Magnetization steps of spins 1/2 on a triangulated polyhedron with 16 vertices

All 16 sites have spin s = 1/2. H = Σ J Sᵢ·Sⱼ over 42 bonds:
J = 1 on the path 1–2–…–16, 1–3, 1–4, 2–4, 2–11, 2–14, 2–15, 3–5, 3–9, 3–11, 4–7, 4–14, 5–7, 5–8, 5–9, 6–8, 7–13, 7–14, 8–12, 8–13, 9–11, 9–12, 10–12, 11–15, 12–15, 13–15, 13–16, 14–16
Bound the lowest energy E(S) of each total spin. With M the total Sᶻ, which M are provably the ground state's in H − hM?

Bounds on E(S) are rounded outwards (lower ones down, upper ones up), and the largest ε is rounded up. Gaps, steps and percentages come from the printed numbers.

The polarized state has E(8) = 42×0.25 = 10.5. A magnon Σ uᵢS⁻ᵢ lowers this by ε if εuᵢ = Σⱼ J sⱼ(uᵢ − uⱼ). Here Σⱼ J sⱼ is 1.5 on {1,6,10,16} and 3 on {2,3,4,5,7,8,9,11…15}, which leads to ε(ε − 2)(ε − 7/2)²(ε⁴ − 11ε³ + (169/4)ε² − 65ε + 127/4)³ = 0. The largest ε is the top root of ε⁴ − 11ε³ + (169/4)ε² − 65ε + 127/4, just under 4.1311 (3-fold). Magnons are bosons whose hard cores and SᶻSᶻ repulsion (J > 0) only raise the energy, so E(8 − k) ≥ 10.5 − 4.1311k, and ε is the saturation field.

For S = 5, split H − 4.5M into solvable pieces, whose minima add up to a lower bound. S(A) sums the spins on the sites A, and a ⊗ b → c gives the sizes of two spins and of their sum. M′ is a piece's own M:
  S₂·S₁₄ − M′ is least at 1/2 ⊗ 1/2 → 0: −0.75 − 1×0 = −0.75; likewise S₃·S₁₁, S₄·S₅, S₇·S₁₃, S₈·S₉ and S₁₂·S₁₅
  0.5 S(2,11,15)² − 1.5M′ is least at spin 1/2: 0.5×0.75 − 1.5×(1/2) = −0.375; likewise S(3,5,9)², S(4,7,14)² and S(8,12,13)²
  0.5 S(1,2,3,4)² − 2M′ is least at spin 1: 0.5×2 − 2×1 = −1; likewise S(5,6,7,8)², S(9,10,11,12)² and S(13,14,15,16)²
The pieces' fields total 2 on 1, 6, 10, 16; 2 + 1.5 + 1 = 4.5 on 2, 3, 4, 5, 7, 8, 9, 11…15. The field missing on single spins costs at most 4×2.5×(1/2) = 5. Subtract the squares' s(s+1) terms, 10.5. The sum is −6×0.75 − 4×0.375 − 4×1 − 5 − 10.5 = −25.5, so at M = S, E(S) ≥ −25.5 + 4.5S.

A moment bound minimizes ⟨H⟩ requiring only ⟨O†O⟩ ≥ 0 for spin polynomials O of a given degree, and that S² acts as S(S+1) in the moments used. From degree 2 it also uses two facts about a sector's lowest state: ⟨[H, Sᵢ·Sⱼ×Sₖ]⟩ = 0, and ⟨[O, [H, O]]⟩ ≥ 0 for O = Σ c Sᵢ·Sⱼ. At S = 5 the sizes are 12 (<0.1 s) and 488 (2 s) moments. Certified bounds on E(S), with the pieces retuned for each S:
S | multiplets | magnons ≥ | pieces ≥ | degree 1 ≥ | degree 2 ≥ | trial ≤
7 | 15 | 6.368 | 6.000 | −1.970 | 6.119 | 6.369
6 | 104 | 2.237 | 1.500 | −5.066 | 2.169 | 2.615
5 | 440 | −1.894 | −3.000 | −7.611 | −1.104 | −0.697
4 | 1260 | −6.025 | −7.500 | −9.639 | −3.741 | −3.227
3 | 2548 | −10.156 | −9.000 | −11.193 | −5.757 | −5.154
2 | 3640 | −14.287 | −10.167 | −12.317 | −7.171 | −6.652
1 | 3432 | −18.418 | −10.500 | −13.047 | −8.009 | −7.465
0 | 1430 | −22.549 | −10.500 | −13.406 | −8.349 | −7.926

Relative to the spectrum's width, about 10.5 + 7.926 = 18.426, the worst gaps to the trial energies are 79% for magnons (at S = 0), 23% for pieces (at S = 4), 45% for degree 1 (at S = 7) and 3.3% for degree 2 (at S = 3).

M = S is lowest wherever its trial energy − hS is below the lower bound − hS′ of every other spin S′. That proves these steps below saturation:
  M = 6 between h = 2.615 + 1.104 = 3.719 and 6.368 − 2.615 = 3.753
This, at 3/4 of the full M, spans 0.82% of the saturation field. The table leaves M = 0, 1, 2, 3, 4, 5 and 7 undecided.